Heat-bath dynamics of the paths of a 3-state Markov chain

A doubly infinite sequence of the letters a, b, c is a stationary Markov chain, whose transition matrix is [[2,1,2], [3,2,0], [2,1,2]]/5. At rate 1 each site is redrawn given all the others. Bound the generator's gap Δ in equilibrium.

All bounds are rounded outwards (lower ones down, upper ones up). The percentage width comes from the printed bounds.

Minus the generator is H = Σhᵢ, with projectors hᵢ = 1 − (conditional average over site i). In each context, with a dot for that site, the odds of a:b:c are
4:3:4 in a·a c·a
1:1:1 in a·b c·b
1:0:1 in a·c c·c
1:1:0 in b·a
3:4:0 in b·b
Elsewhere its value is forced.
The moves connect all fillings of 2 or more sites, so only constants are invariant.

Path coupling gives Δ ≥ κ if a one-site difference between two copies always heals faster, by κ, than it spreads. The same update rule extends to forbidden configurations, so the copies may pass through those. The difference heals at rate 1, and spreads at the total variation by which it shifts a neighbour's law. When the site beyond is a, b, c, that is:
difference | left | right | worst total
a/b | 2/33, 1/14, 2/33 | 4/11, 1/3, 1/2 | 4/7
a/c | 3/11, 1/2, 3/11 | 0, 0, 0 | 1/2
b/c | 1/3, 4/7, 1/3 | 4/11, 1/3, 1/2 | 15/14
So κ = 1 − 15/14 = −1/14, which fails.

On 2 free sites (in parentheses) between fixed ones, the slowest blocks of H are
a(aa,ac,ba,ca,cc)c (and 1 more with this spectrum): [[25,−11,−6,−8,0], [−11,22,0,0,−11], [−8,0,16,−8,0], [−8,0,−6,25,−11], [0,−11,0,−11,22]]/22, characteristic polynomial x(x − 1)(x − 2)(22x² − 44x + 19), eigenvalues 0, (22 − √66)/22, 1, (22 + √66)/22, 2
b(aa,ab,ac,ba,bb)a: [[175,−42,−56,−77,0], [−56,200,−56,0,−88], [−56,−42,98,0,0], [−77,0,0,154,−77], [0,−66,0,−77,143]]/154, characteristic polynomial x(x − 1)(x − 2)(308x² − 616x + 247), eigenvalues 0, 0.555, 1, 1.45, 2
b(aa,ab,ac,ba,bb)b: [[49,−14,−14,−21,0], [−14,52,−14,0,−24], [−14,−14,28,0,0], [−21,0,0,45,−24], [0,−18,0,−18,36]]/42, eigenvalues 0, 4/7, 1, 10/7, 2
b(aa,ac,ba)c: [[2,−1,−1], [−1,1,0], [−1,0,1]]/2, eigenvalues 0, 1/2, 3/2

A short certificate, checked exactly, is M = {h₁,h₂} + ΣᵢΣ_P aᵢ(P) Pᵢ ≥ 0, where h = ΣP, with one projector P for each context:
context | a₁, a₂ | 1 − Σa
a·a, c·a | 0.32, 0.35 | 0.33
a·b | 0.34, 0.33 | 0.33
a·c | 0, 0.67 | 0.33
b·a, b·b | 0.6, 0.07 | 0.33
c·b | 0.35, 0.32 | 0.33
c·c | 0.1, 0.57 | 0.33
The anticommutators have total weight 1 at distance 1, as in H², and farther terms commute and have products ≥ 0. So the translates of M add up to at most H² − 0.33H, and Δ ≥ 0.33.

The transfer matrix on a, b, c is [[2,1,2], [3,2,0], [2,1,2]]/5. From x(5x − 1)(x − 1) = 0 its top eigenvalue is 1, with left vector (9, 5, 6) and right (1, 1, 1). So P(aa) = 9/50, P(ab) = 9/100, P(ac) = 9/50, P(ba) = 3/20, P(bb) = 1/10, P(ca) = 3/25, P(cb) = 3/50, P(cc) = 3/25.

Upper bounds. A test function Σₓe^(ikx)uₓ gives Δ ≤ f/S, its Dirichlet form over its variance, per site. Below, [w] is 1 where the string w occurs and 0 elsewhere. For u = [b] − [c] at k = 0, f sums probability × rate × |change|² over one direction of each move that contributes: (c→a)a 3/25 × 4/11 × 1; (c→a)b 3/50 × 1/3 × 1; (c→a)c 3/25 × 1/2 × 1; (c→b)a 3/25 × 3/11 × 4; (c→b)b 3/50 × 1/3 × 4; a(b→a)a 27/500 × 4/11 × 1; a(b→a)b 9/250 × 1/3 × 1; b(b→a)a 3/50 × 1/2 × 1; b(b→a)b 1/25 × 3/7 × 1; c(b→a)a 9/250 × 4/11 × 1; c(b→a)b 3/125 × 1/3 × 1. S is the Fourier sum of the covariances at all distances. The best few distinct bounds from each length of string, with k the best multiple of π/2 or π/3 for each u:
u | mean | covariance at distance 0, 1, … | k | S | f | Δ ≤
[a] | 9/20 | 99/400, −9/400, −9/2000 | π | 57/200 | 1721/7700 | 0.785
[b] | 1/4 | 3/16, 3/80, 3/400 | 0 | 9/32 | 47/308 | 376/693
[c] | 3/10 | 21/100, 3/100, 3/500 | 0 | 57/200 | 97/550 | 388/627
[b] − [c] | −1/20 | 219/400, 63/400, 63/2000 | 0 | 753/800 | 669/1540 | 0.462
[bb] | 1/10 | 9/100, 3/100, 3/500 | 0 | 33/200 | 97/700 | 194/231
[cc] | 3/25 | 66/625, 21/625, 3/625 | 0 | 231/1250 | 491/2750 | 0.967
[bac] | 3/50 | 141/2500, −9/2500, −9/2500 | π | 36/625 | 469/6875 | 469/396
[bbb] | 1/25 | 24/625, 9/625, 3/625 | 0 | 99/1250 | 803/8750 | 73/63
Optimizing u on 2, 3, 4, 5, 6 sites (5, 13, 34, 89, 233 parameters, 0.2 s) gives Δ ≤ 0.45754, 0.456999, 0.456972, 0.456970, 0.456970 at k = 0.

Lower bounds. Let εₘ be the least nonzero level of m consecutive terms with the worst fixed boundary. Terms more than 1 apart commute, so their products are ≥ 0, and ‖h‖ ≤ 1. Squaring the block and adding its translates, as Knabe did, then gives Δ ≥ (mεₘ − 1)/(m − 1). Gosset and Mozgunov's weights j(m + 1 − j) on the terms give (28/27)(ε₆ − 3/28) at m = 6. More flexibly, a semidefinite program makes Σᵢⱼhᵢhⱼ/(m − |i − j|) − γΣhᵢ/m + Y⊗1 − 1⊗Y ≥ 0 on the block, where Y acts on the excited states of m − 1 terms, within each class of strings that they connect. Over all translates Y cancels and only distant products are missing, so H² ≥ γH and Δ ≥ γ.
m | largest matrix | εₘ ≥ | that boundary | Knabe | Gosset–Mozgunov | unknowns in Y | γ | seconds
2 | 8 | 1/2 | b…c | none | none | 16 | 0.4499 | 0.05
3 | 21 | 0.4794 | b…c | 0.2191 | 0.249 | 155 | 0.45648 | 0.09
4 | 55 | 0.4699 | b…c | 0.2932 | 0.321 | 1180 | 0.456922 | 0.7
5 | 144 | 0.4650 | b…c | 0.331 | 0.352 | – | not run | 0.03
6 | 377 | 0.4623 | b…c | 0.354 | 0.368 | – | not run | 0.3

What mattered at m = 4. Each version of that inequality is limited by a worst block state (uncertified), whose products at distance 0, 1, … add up to about the best γ, in units of its energy. With Y = 0 it has 23, 41, 27, 9% of its energy on successive terms, whereas Y forces equal shares.
version | % of its energy in the leading contexts | products by distance | γ
Y = 0 | a·a: 32, b·a: 23, a·c: 15, b·b: 11, the rest: 19 | 1.000, −0.707, 0.001, ≈0 | 0.2935
no products beyond distance 1 | a·a: 28, a·b: 22, c·a: 14, c·b: 11, the rest: 25 | 1.000, −0.548 | 0.4516
full | a·a: 28, a·b: 18, c·a: 18, c·b: 11, the rest: 25 | 1.000, −0.545, 0.001, 0.0001 | 0.456922

So 0.456922 ≤ Δ ≤ 0.456970, a width of 0.011% of the upper bound.